Barta and Temple with polynomials for a quadratic-plus-quartic potential in a disc

(a) A particle in the unit disc, with ψ = 0 on the boundary, has H = −∇² + V with V = 8r² − 20r⁴ (ħ²/2m = 1). E₀ is its lowest energy with angular momentum ℓ = 1. Enclose E₀.
(b) As in (a), with V = 30r² − 20r⁴.

Bounds are rounded outwards (lower ones down, upper ones up), the second level without V is rounded down, and energy variances are rounded up. Gaps and percentages come from the rounded numbers as printed.

(a) Writing ψ = re^(iθ)f(r) makes f a radial function in 4 dimensions, with ∇²f = f″ + 3f′/r and weight r³.

If f > 0 inside, Barta's inequality gives E₀ ≥ inf U, where U = Hf/f.

For f = (1 − r²)(1 − r²/2) = 1 − 3r²/2 + r⁴/2, Hf = 12 − 4r² − 32r⁴ + 34r⁶ − 10r⁸, and
  (2 − r²)(U − 12) = 28r² − 48r⁴ + 20r⁶ = r²(1 − r²)(28 − 20r²) ≥ 0
so E₀ ≥ 12.

For f = (1 − r²)(1 − 2r²/3 + r⁴/6) = 1 − 5r²/3 + 5r⁴/6 − r⁶/6, Hf = 40/3 − 12r² − 76r⁴/3 + 40r⁶ − 18r⁸ + 10r¹⁰/3, and
  (1 − r)(1 + r)(6 − 4r² + r⁴)(U − 40/3) = 184r²/3 − 656r⁴/3 + 760r⁶/3 − 108r⁸ + 20r¹⁰ = r²(r² − 2/3)²[20(r² − 61/30)² + 2239/45] + (32/9)r²(r² − 5/6)² ≥ 0
so E₀ ≥ 40/3 > 13.3333.

Without V the second level of this sector is j² > 49, with j the second zero of the Bessel function of order 1. As
  V + 12 = 12 + 8r² − 20r⁴ = (1 − r²)(12 + 20r²) ≥ 0
H's second level is E₁ ≥ 49 − 12 = 37 = ρ. If E₁ ≥ ρ, then (H − E₀)(H − ρ) ≥ 0, so a state of mean energy η < ρ and variance σ² gives Temple's bounds η − σ²/(ρ − η) ≤ E₀ ≤ η.

For f = 1 − 3r²/2 + r⁴/2, (H − 14)f = −2 + 17r² − 39r⁴ + 34r⁶ − 10r⁸. Averaging over the normalized measure, ⟨rⁿ⟩ = 4/(n + 4). Then
  ‖f‖² = ⟨1 − 3r² + 13r⁴/4 − 3r⁶/2 + r⁸/4⟩ = 1 − 2 + 13/8 − 3/5 + 1/12 = 13/120
  (f, (H − 14)f) = ⟨−2 + 20r² − 131r⁴/2 + 101r⁶ − 161r⁸/2 + 32r¹⁰ − 5r¹²⟩ = −2 + 40/3 − 131/4 + 202/5 − 161/6 + 64/7 − 5/4 = 3/70
  ‖(H − 14)f‖² = ⟨4 − 68r² + 445r⁴ − 1462r⁶ + 2717r⁸ − 2992r¹⁰ + 1936r¹² − 680r¹⁴ + 100r¹⁶⟩ = 4 − 136/3 + 445/2 − 2924/5 + 2717/3 − 5984/7 + 484 − 1360/9 + 20 = 41/630
so η = 14 + (3/70)/(13/120) = 1310/91 and σ² = (41/630)/(13/120) − (36/91)² < 0.445. Thus E₀ ≥ 1310/91 − 0.445/(37 − 1310/91) > 14.3759.

So 14.3759 ≤ E₀ ≤ 14.3957, a gap of 0.13% of the kinetic energy (14.7). Numerically (uncertified) E₀ ≈ 14.38655. On the same scale the lower bounds 12.0000, 13.3333 and 14.3759 miss it by 16%, 7.2% and 0.072%, and the upper by 0.062%.

(b) For f = (1 − r²)(1 − r²/2) = 1 − 3r²/2 + r⁴/2, Hf = 12 + 18r² − 65r⁴ + 45r⁶ − 10r⁸, and
  (2 − r²)(U − 12) = 72r² − 70r⁴ + 20r⁶ = 20r²(r² − 7/4)² + 43r²/4 ≥ 0
so E₀ ≥ 12.

For f = (1 − r²)(1 − 4r²/3 + r⁴) = 1 − 7r²/3 + 7r⁴/3 − r⁶, Hf = 56/3 − 26r² − 42r⁴ + 350r⁶/3 − 230r⁸/3 + 20r¹⁰, and
  (1 − r)(1 + r)(3 − 4r² + 3r⁴)(U − 56/3) = 158r²/3 − 770r⁴/3 + 406r⁶ − 230r⁸ + 60r¹⁰ = r²(r² − 1/2)²[60(r² − 17/12)² + 3463/40] + (1681/120)r²(r² − 21/82)² ≥ 0
so E₀ ≥ 56/3 > 18.66.

As
  V = 30r² − 20r⁴ = r²(30 − 20r²) ≥ 0
H's second level is E₁ ≥ 49 = ρ.

For f = 1 − 3r²/2 + r⁴/2, (H − 22)f = −10 + 51r² − 76r⁴ + 45r⁶ − 10r⁸. Averaging over the normalized measure, ⟨rⁿ⟩ = 4/(n + 4). Then
  ‖f‖² = ⟨1 − 3r² + 13r⁴/4 − 3r⁶/2 + r⁸/4⟩ = 1 − 2 + 13/8 − 3/5 + 1/12 = 13/120
  (f, (H − 22)f) = ⟨−10 + 66r² − 315r⁴/2 + 369r⁶/2 − 231r⁸/2 + 75r¹⁰/2 − 5r¹²⟩ = −10 + 44 − 315/4 + 369/5 − 77/2 + 75/7 − 5/4 = 1/70
  ‖(H − 22)f‖² = ⟨100 − 1020r² + 4121r⁴ − 8652r⁶ + 10566r⁸ − 7860r¹⁰ + 3545r¹² − 900r¹⁴ + 100r¹⁶⟩ = 100 − 680 + 4121/2 − 17304/5 + 3522 − 15720/7 + 3545/4 − 200 + 20 = 313/140
so η = 22 + (1/70)/(13/120) = 2014/91 and σ² = (313/140)/(13/120) − (12/91)² < 20.7. Thus E₀ ≥ 2014/91 − 20.7/(49 − 2014/91) > 21.36.

So 21.36 ≤ E₀ ≤ 22.14, a gap of 5.2% of the kinetic energy (14.9). Numerically (uncertified) E₀ ≈ 21.534. On the same scale the lower bounds 12.00, 18.66 and 21.36 miss it by 64%, 19% and 1.2%, and the upper by 4.1%.